Anticommutators of three-fermion operators for the Hubbard model on a tree of eight sites

The number of electrons is free. H is the hopping below for each spin, plus U(n↑ − ½)(n↓ − ½) on each site. Enclose the lowest eigenvalue E₀ for
  (a) the hopping (−c₁†c₂ − c₂†c₃ − c₃†c₄ − 2c₃†c₅ − c₅†c₆ − c₅†c₇ − c₇†c₈ + h.c.), with U = 32, 8, 8, 32, 8, 32, 8, 32 site by site
  (b) the hopping (−3c₁†c₂ − 3c₂†c₃ − 2c₃†c₄ − 2c₃†c₅ − 2c₅†c₆ − 3c₅†c₇ − 3c₇†c₈ + h.c.), with U = 8, 8, 32, 8, 32, 8, 8, 8 site by site
  (c) the hopping (−4c₁†c₂ − 4c₂†c₃ − 2c₃†c₄ − c₃†c₅ − 2c₅†c₆ − 4c₅†c₇ − 4c₇†c₈ + h.c.), with U = 32
  (d) the hopping (−3c₁†c₂ − 4c₂†c₃ − 3c₃†c₄ − c₃†c₅ − 3c₅†c₆ − 4c₅†c₇ − 3c₇†c₈ + h.c.), with U = 8, 8, 32, 8, 32, 8, 8, 8 site by site

Bounds are rounded outwards (lower ones down, upper ones up). Percentages come from the rounded numbers as printed.

(a) For the annihilator χ of one site and spin, let ζ = 2n − 1 for the opposite spin there. Let η be (U/8)ζχ plus each neighbour's annihilator times a share of that bond's hopping. Then η†η + ηη† is the number r², the sum of the squared coefficients. With A = rχ + η and B = rχ − η, A†A + BB† = 2r(r + K), where K is the site's shares of the bonds plus half its interaction. So K ≥ −r. Take
  at c₁, η = 4ζc₁ − c₂, r² = 16 + 1 = 17
  at c₂, η = ζc₂ − (1/2)c₃, r² = 1 + 1/4 = 5/4
  at c₃, η = ζc₃ − (1/2)c₂ − (1/2)c₄ − c₅, r² = 1 + 1/4 + 1/4 + 1 = 5/2
  at c₄, η = 4ζc₄ − (1/2)c₃, r² = 16 + 1/4 = 65/4
  at c₅, η = ζc₅ − c₃ − (1/2)c₆ − (1/2)c₇, r² = 1 + 1 + 1/4 + 1/4 = 5/2
  at c₆, η = 4ζc₆ − (1/2)c₅, r² = 16 + 1/4 = 65/4
  at c₇, η = ζc₇ − (1/2)c₅, r² = 1 + 1/4 = 5/4
  at c₈, η = 4ζc₈ − c₇, r² = 16 + 1 = 17
Each bond's two shares add up to its hopping, so H is the sum of the K over sites and spins, and E₀ ≥ −2(√17 + √5/2 + √10/2 + √65/2 + √10/2 + √65/2 + √5/2 + √17) = −2√5 − 2√10 − 4√17 − 2√65 ≥ −43.4137.

For an upper bound, use a product of dimers, between which hopping has mean 0. A dimer with hopping t and repulsions U and U′ has the ground-state energy −√(4t² + (U + U′)²/16), and a lone electron has −U/4. Take the dimers 1–2, 3–5 and 7–8, and one electron on each remaining site. Then E₀ ≤ −√(4 + 100) − √(16 + 16) − √(4 + 100) − 8 − 8 = −16 − 4√2 − 4√26 ≤ −42.0529.

Hence −43.4137 ≤ E₀ ≤ −42.0529, a gap of 66% of the trial energy's depth below the level of separate atoms (at −40).

(b) Take
  at c₁, η = ζc₁ − (3/2)c₂, r² = 1 + 9/4 = 13/4
  at c₂, η = ζc₂ − (3/2)c₁ − c₃, r² = 1 + 9/4 + 1 = 17/4
  at c₃, η = 4ζc₃ − 2c₂ − (3/2)c₄ − c₅, r² = 16 + 4 + 9/4 + 1 = 93/4
  at c₄, η = ζc₄ − (1/2)c₃, r² = 1 + 1/4 = 5/4
  at c₅, η = 4ζc₅ − c₃ − (3/2)c₆ − 2c₇, r² = 16 + 1 + 9/4 + 4 = 93/4
  at c₆, η = ζc₆ − (1/2)c₅, r² = 1 + 1/4 = 5/4
  at c₇, η = ζc₇ − c₅ − (3/2)c₈, r² = 1 + 1 + 9/4 = 17/4
  at c₈, η = ζc₈ − (3/2)c₇, r² = 1 + 9/4 = 13/4
So E₀ ≥ −2(√13/2 + √17/2 + √93/2 + √5/2 + √93/2 + √5/2 + √17/2 + √13/2) = −2√5 − 2√13 − 2√17 − 2√93 ≥ −39.2168.

Take the dimers 1–2, 3–4, 5–6 and 7–8. Then E₀ ≤ −√(36 + 16) − √(16 + 100) − √(16 + 100) − √(36 + 16) = −4√13 − 4√29 ≤ −35.9628.

Hence −39.2168 ≤ E₀ ≤ −35.9628, a gap of 41% of the trial energy's depth below the level of separate atoms (at −28).

(c) Take
  at c₁, η = 4ζc₁ − 2c₂, r² = 16 + 4 = 20
  at c₂, η = 4ζc₂ − 2c₁ − 2c₃, r² = 16 + 4 + 4 = 24
  at c₃, η = 4ζc₃ − 2c₂ − c₄ − (1/2)c₅, r² = 16 + 4 + 1 + 1/4 = 85/4
  at c₄, η = 4ζc₄ − c₃, r² = 16 + 1 = 17
  at c₅, η = 4ζc₅ − (1/2)c₃ − c₆ − 2c₇, r² = 16 + 1/4 + 1 + 4 = 85/4
  at c₆, η = 4ζc₆ − c₅, r² = 16 + 1 = 17
  at c₇, η = 4ζc₇ − 2c₅ − 2c₈, r² = 16 + 4 + 4 = 24
  at c₈, η = 4ζc₈ − 2c₇, r² = 16 + 4 = 20
So E₀ ≥ −2(2√5 + 2√6 + √85/2 + √17 + √85/2 + √17 + 2√6 + 2√5) = −8√5 − 8√6 − 4√17 − 2√85 ≥ −72.4160.

Take the dimers 1–2, 3–4, 5–6 and 7–8. Then E₀ ≤ −√(64 + 256) − √(16 + 256) − √(16 + 256) − √(64 + 256) = −16√5 − 8√17 ≤ −68.7619.

Hence −72.4160 ≤ E₀ ≤ −68.7619, a gap of 77% of the trial energy's depth below the level of separate atoms (at −64).

(d) Take
  at c₁, η = ζc₁ − c₂, r² = 1 + 1 = 2
  at c₂, η = ζc₂ − 2c₁ − c₃, r² = 1 + 4 + 1 = 6
  at c₃, η = 4ζc₃ − 3c₂ − (5/2)c₄ − (1/2)c₅, r² = 16 + 9 + 25/4 + 1/4 = 63/2
  at c₄, η = ζc₄ − (1/2)c₃, r² = 1 + 1/4 = 5/4
  at c₅, η = 4ζc₅ − (1/2)c₃ − (5/2)c₆ − 3c₇, r² = 16 + 1/4 + 25/4 + 9 = 63/2
  at c₆, η = ζc₆ − (1/2)c₅, r² = 1 + 1/4 = 5/4
  at c₇, η = ζc₇ − c₅ − 2c₈, r² = 1 + 1 + 4 = 6
  at c₈, η = ζc₈ − c₇, r² = 1 + 1 = 2
So E₀ ≥ −2(√2 + √6 + 3√14/2 + √5/2 + 3√14/2 + √5/2 + √6 + √2) = −4√2 − 2√5 − 4√6 − 6√14 ≥ −42.3769.

Take the dimers 1–2, 3–4, 5–6 and 7–8. Then E₀ ≤ −√(36 + 16) − √(36 + 100) − √(36 + 100) − √(36 + 16) = −4√13 − 4√34 ≤ −37.7460.

Hence −42.3769 ≤ E₀ ≤ −37.7460, a gap of 48% of the trial energy's depth below the level of separate atoms (at −28).